A wire network of nine cells at flux 1/2 per square

1 2 3 ·
1 4 5 6
1 7 8 6
1 7 9 6

Equal digits mark the unit squares of one cell, and thin wires follow the cells' outlines. With f = 1/2 flux quanta per square, bound the lowest eigenvalue λ of (−i d/ds − a)², where a is the vector potential along a wire and junctions are Kirchhoff. In a superconductor, λ sets the Little–Parks shift of Tc.

Bounds are rounded outwards (lower ones down, upper ones up). Percentages come from the printed bounds.

From the picture's lower left corner, the junctions are at A(1, 4), B(2, 4), C(1, 3), D(2, 3), E(3, 3), F(1, 2), G(2, 2), H(3, 2), I(2, 1), J(3, 1), K(1, 0), L(2, 0), M(3, 0). A ring of length P whose flux is δ from an integer costs at least (2πδ/P)². Share out each wire's kinetic energy among rings:

cells enclosed | wires | P | flux | level | share | share×level ≥
3 | BD BE DE | 4 | 1/2 | π²/16 | 1/2 | 0.3084
6 | EH EM HJ JM | 8 | 3/2 | π²/64 | 1/2 | 0.0771
8 | GH GI HJ IJ | 4 | 1/2 | π²/16 | 1/2 | 0.3084
9 | IJ IL JM LM | 4 | 1/2 | π²/16 | 1/2 | 0.3084
1, 2 | AB AK BD CD CF FK | 12 | 5/2 | π²/144 | 1/2 | 0.0342
1, 4, 7 | AC AK CD DG GI IL KL | 12 | 7/2 | π²/144 | 1/2 | 0.0342
2, 3, 4 | AB AC BE CF DE DG FG | 8 | 3/2 | π²/64 | 1/2 | 0.0771
6, 7, 8, 9 | EH EM FG FK GH KL LM | 12 | 7/2 | π²/144 | 1/2 | 0.0342

No wire's shares may exceed 1 in all, and each wire collects share×level from every ring through it. The phase θ is for later.

wire | cells beside it | ℓ | θ = 2πf∫x dy | share used | cost per probability
AB | 2 | 1 | 0 | 1 | 0.0342 + 0.0771 = 0.1113
AC | 1, 2 | 1 | −π | 1 | 0.0342 + 0.0771 = 0.1113
AK | 1 | 6 | 0 | 1 | 0.0342 + 0.0342 = 0.0684
BD | 2, 3 | 1 | −2π | 1 | 0.3084 + 0.0342 = 0.3426
BE | 3 | 2 | −3π | 1 | 0.3084 + 0.0771 = 0.3855
CD | 2, 4 | 1 | 0 | 1 | 0.0342 + 0.0342 = 0.0684
CF | 1, 4 | 1 | −π | 1 | 0.0342 + 0.0771 = 0.1113
DE | 3, 5 | 1 | 0 | 1 | 0.3084 + 0.0771 = 0.3855
DG | 4, 5 | 1 | −2π | 1 | 0.0342 + 0.0771 = 0.1113
EH | 5, 6 | 1 | −3π | 1 | 0.0771 + 0.0342 = 0.1113
EM | 6 | 5 | −12π | 1 | 0.0771 + 0.0342 = 0.1113
FG | 4, 7 | 1 | 0 | 1 | 0.0771 + 0.0342 = 0.1113
FK | 1, 7 | 2 | −2π | 1 | 0.0342 + 0.0342 = 0.0684
GH | 5, 8 | 1 | 0 | 1 | 0.3084 + 0.0342 = 0.3426
GI | 7, 8 | 1 | −2π | 1 | 0.3084 + 0.0342 = 0.3426
HJ | 6, 8 | 1 | −3π | 1 | 0.0771 + 0.3084 = 0.3855
IJ | 8, 9 | 1 | 0 | 1 | 0.3084 + 0.3084 = 0.6168
IL | 7, 9 | 1 | −2π | 1 | 0.3084 + 0.0342 = 0.3426
JM | 6, 9 | 1 | −3π | 1 | 0.0771 + 0.3084 = 0.3855
KL | 7 | 1 | 0 | 1 | 0.0342 + 0.0342 = 0.0684
LM | 9 | 1 | 0 | 1 | 0.3084 + 0.0342 = 0.3426

The cheapest wire bounds the whole, so λ ≥ 0.0684, set by AK, CD, FK and KL. From above, London's trial state has constant modulus. If its phase winds (2, 0, 1, 1, 0, 2, 1, 1, 0) times around the cells, its loop currents 2πj obey Kirchhoff's equations, with lengths as resistances and winding − flux as the source:

10j₁ − j₂ − j₄ − 2j₇ = 2 − 2
−j₁ + 4j₂ − j₃ − j₄ = −1/2
−j₂ + 4j₃ − j₅ = 1 − 1/2
−j₁ − j₂ + 4j₄ − j₅ − j₇ = 1 − 1/2
−j₃ − j₄ + 4j₅ − j₆ − j₈ = −1/2
−j₅ + 8j₆ − j₈ − j₉ = 2 − 3/2
−2j₁ − j₄ + 6j₇ − j₈ − j₉ = 1 − 1
−j₅ − j₆ − j₇ + 4j₈ − j₉ = 1 − 1/2
−j₆ − j₇ − j₈ + 4j₉ = −1/2

Thus j ≈ (0.0109, −0.0685, 0.1022, 0.1130, −0.0227, 0.0670, 0.0322, 0.1270, −0.0684), and Σj×(right side) ≈ 0.2844. Times 4π², over the total length 32, this gives λ ≤ 0.3509. The windings (2, 0, 1, 1, 0, 1, 1, 1, 0) give the next-lowest value, 0.3741.

Solving on each wire gives an exact count. The levels below k² number Σ⌊kℓ/π⌋ plus the negative pivots of the Hermitian matrix with diagonal Σ cot kℓ and off-diagonals −Σexp(iθ)/sin kℓ.

Here every kℓ is below π, so only the pivots count.

k | pivots, A to M | count
0.3518 | 4.85, 4.89, 5.82, 8.57, 5.35, 5.03, 8.56, 5.77, 7.05, 5.86, 1.72, 1.39, 0.019 | 0
0.3519 | 4.85, 4.89, 5.82, 8.57, 5.35, 5.03, 8.55, 5.77, 7.05, 5.86, 1.72, 1.37, −0.0095 | 1

The count gives 0.123763 ≤ λ ≤ 0.123834. The rings reach 55% of that upper bound, and London's exceeds it by 183%.

The three methods at this and other fields:

flux f | rings' bound, best shares | λ | London's bound | windings
1/16 | 0.0474 | 0.0689 to 0.0690 | 0.0777 | (0, 0, 0, 0, 0, 0, 0, 0, 0)
1/8 | 0.0613 | 0.107 to 0.108 | 0.136 | (1, 0, 0, 0, 0, 1, 0, 0, 0)
3/16 | 0.0576 | 0.119 to 0.120 | 0.187 | (1, 0, 0, 0, 0, 1, 1, 0, 0)
1/4 | 0.0662 | 0.118 to 0.119 | 0.256 | (1, 0, 0, 0, 0, 1, 1, 0, 0)
3/8 | 0.0766 | 0.143 to 0.144 | 0.358 | (2, 0, 0, 0, 1, 1, 1, 0, 0)
1/2 | 0.0685 | 0.123763 to 0.123834 | 0.351 | (2, 0, 1, 1, 0, 2, 1, 1, 0)